The ground-state spin of Fe₆Ni as a ring of 7

Sites 1…6 are Fe³⁺ (s = 5/2); site 7 is Ni²⁺ (s = 1). H = Σ J Sᵢ·Sⱼ over 7 bonds (model values, cm⁻¹):
J = 20 on 1–2, 2–3, 3–4, 4–5, 5–6
J = 16 on 1–7, 6–7
Without diagonalizing, which total spin from 0 to 16 has the least energy E(S)? M is the total Sᶻ.

Bounds are rounded outwards (lower ones down, upper ones up) unless marked “about”. Differences and the percentage come from the printed bounds.

Lieb–Mattis fails on the loop 1–2–3–4–5–6–7–1, with its 7 antiferromagnetic bonds. A best collinear state turns 2, 4, 6 down and frustrates 1–7, for an energy −705 + 2×40 = −625 and |M| = 1.

S(A) sums the spins on the sites A, and a ⊗ b → c gives the sizes of two spins and of their sum. In a coupled state Sᵢ acts as gᵢS(A) (projection theorem), with g = 1 at first. Joining A to B adds the energy K times the product S(A)·S(B), where K = Σ J gᵢgⱼ over the bonds between them:
  Align S(1,3) to 5: g = 1/2.
  S₆ with S₇, 5/2 ⊗ 1 → 3/2: product (3.75 − 8.75 − 2)/2 = −3.5, K = 16, energy −56; g scales by (8.75 − 3.5)/3.75 = 7/5 and −2/5.
  S(1,3) with S₂, 5 ⊗ 5/2 → 5/2: product (8.75 − 30 − 8.75)/2 = −15, K = 2×20×(1/2) = 20, energy −300; g scales by (30 − 15)/8.75 = 12/7 and −5/7.
  S₅ with S(6,7), 5/2 ⊗ 3/2 → 1: product (2 − 8.75 − 3.75)/2 = −5.25, K = 20×(7/5) = 28, energy −147; g scales by (8.75 − 5.25)/2 = 7/4 and −3/4.
  S(1,2,3) with S(5,6,7), 5/2 ⊗ 1 → 7/2: product (15.75 − 8.75 − 2)/2 = 2.5, K = 16×(3/10)×(6/7) = 144/35, energy 72/7; g scales by (8.75 + 2.5)/15.75 = 5/7 and 2/7.
  S(1,2,3,5,6,7) with S₄, 7/2 ⊗ 5/2 → 1: product (2 − 15.75 − 8.75)/2 = −11.25, K = 20×(30/49) + 20×(1/2) = 1090/49, energy −24525/98.
So min E ≤ −56 − 300 − 147 + 72/7 − 24525/98 = −72811/98, with S = 1. A matrix-product state certifies E(0) ≤ −783.79. Any sector with a lower bound above that is out.

Split H − 80M into solvable pieces, whose minima add up to a lower bound. M′ is a piece's own M:
  20 S₁·S₂ − 40M′ is least at 5/2 ⊗ 5/2 → 1: 20×(−7.75) − 40×1 = −195; likewise S₅·S₆
  16 S₁·S₇ − 40M′ is least at 5/2 ⊗ 1 → 3/2: 16×(−3.5) − 40×(3/2) = −116; likewise S₆·S₇
  20 S₂·S₃ − 40M′ is least at 5/2 ⊗ 5/2 → 1: 20×(−7.75) − 40×1 = −195; likewise S₄·S₅
  20 S₃·S₄ − 40M′ is least at 5/2 ⊗ 5/2 → 1: 20×(−7.75) − 40×1 = −195
The pieces' fields total 2×40 = 80 on every site. The sum is −2×195 − 2×116 − 2×195 − 195 = −1207, so at M = S, E(S) ≥ −1207 + 80S. That reaches −783.79 at S ≈ 5.29, and excludes S ≥ 6.

A moment bound minimizes ⟨H⟩ requiring only ⟨O†O⟩ ≥ 0 for spin polynomials O of a given degree (at degree 3, scalars and vectors on connected sites), and that S² acts as S(S+1) in the moments used. Optimality adds two facts about a sector's lowest state: ⟨[H, Sᵢ·Sⱼ×Sₖ]⟩ = 0, and ⟨[O, [H, O]]⟩ ≥ 0 for O = Σ c Sᵢ·Sⱼ. Certified bounds on E(S) (costs are for S = 0), with a dash where one wasn't run:
S | multiplets | degree 1 (12 moments, <0.1 s) ≥ | degree 2 (135, 0.1 s) ≥ | + optimality (135, 0.3 s) ≥ | + degree 3 (360, 0.6 s) ≥ | trial ≤
0 | 315 | −922.80 | −787.27 | −786.72 | −784.19 | −783.79
1 | 901 | −925.34 | −786.62 | −786.11 | −783.28 | −782.21
2 | 1365 | −910.21 | −773.39 | – | – | –
3 | 1659 | −880.28 | −746.25 | – | – | –
4 | 1765 | −839.47 | −706.28 | – | – | –
5 | 1695 | −788.45 | −654.23 | – | – | –
The spins not listed are already excluded.

Degree 1 removes none; degree 2 removes S = 2 to 5; optimality removes none; degree 3 removes S = 1. E(0) is enclosed to 0.4 cm⁻¹ (0.051% of 783.79). So the ground state has S = 0, and not the collinear 1. The lowest level of another spin lies between −783.28 + 783.79 = 0.51 and −782.21 + 784.19 = 1.98 cm⁻¹ higher. In H − hM, no higher spin crosses before h = 0.51 cm⁻¹, about 0.55 T at g = 2 (0.9337 cm⁻¹ per tesla).

Uncertified, symmetrized ⟨Sᵢ·Sⱼ⟩ at S = 0 in the last relaxation (trial state in brackets), for one bond of each symmetry class: −7.74 (−7.73) on 1–2, −1.88 (−1.88) on 1–7, −6.65 (−6.65) on 2–3, −7.42 (−7.42) on 3–4.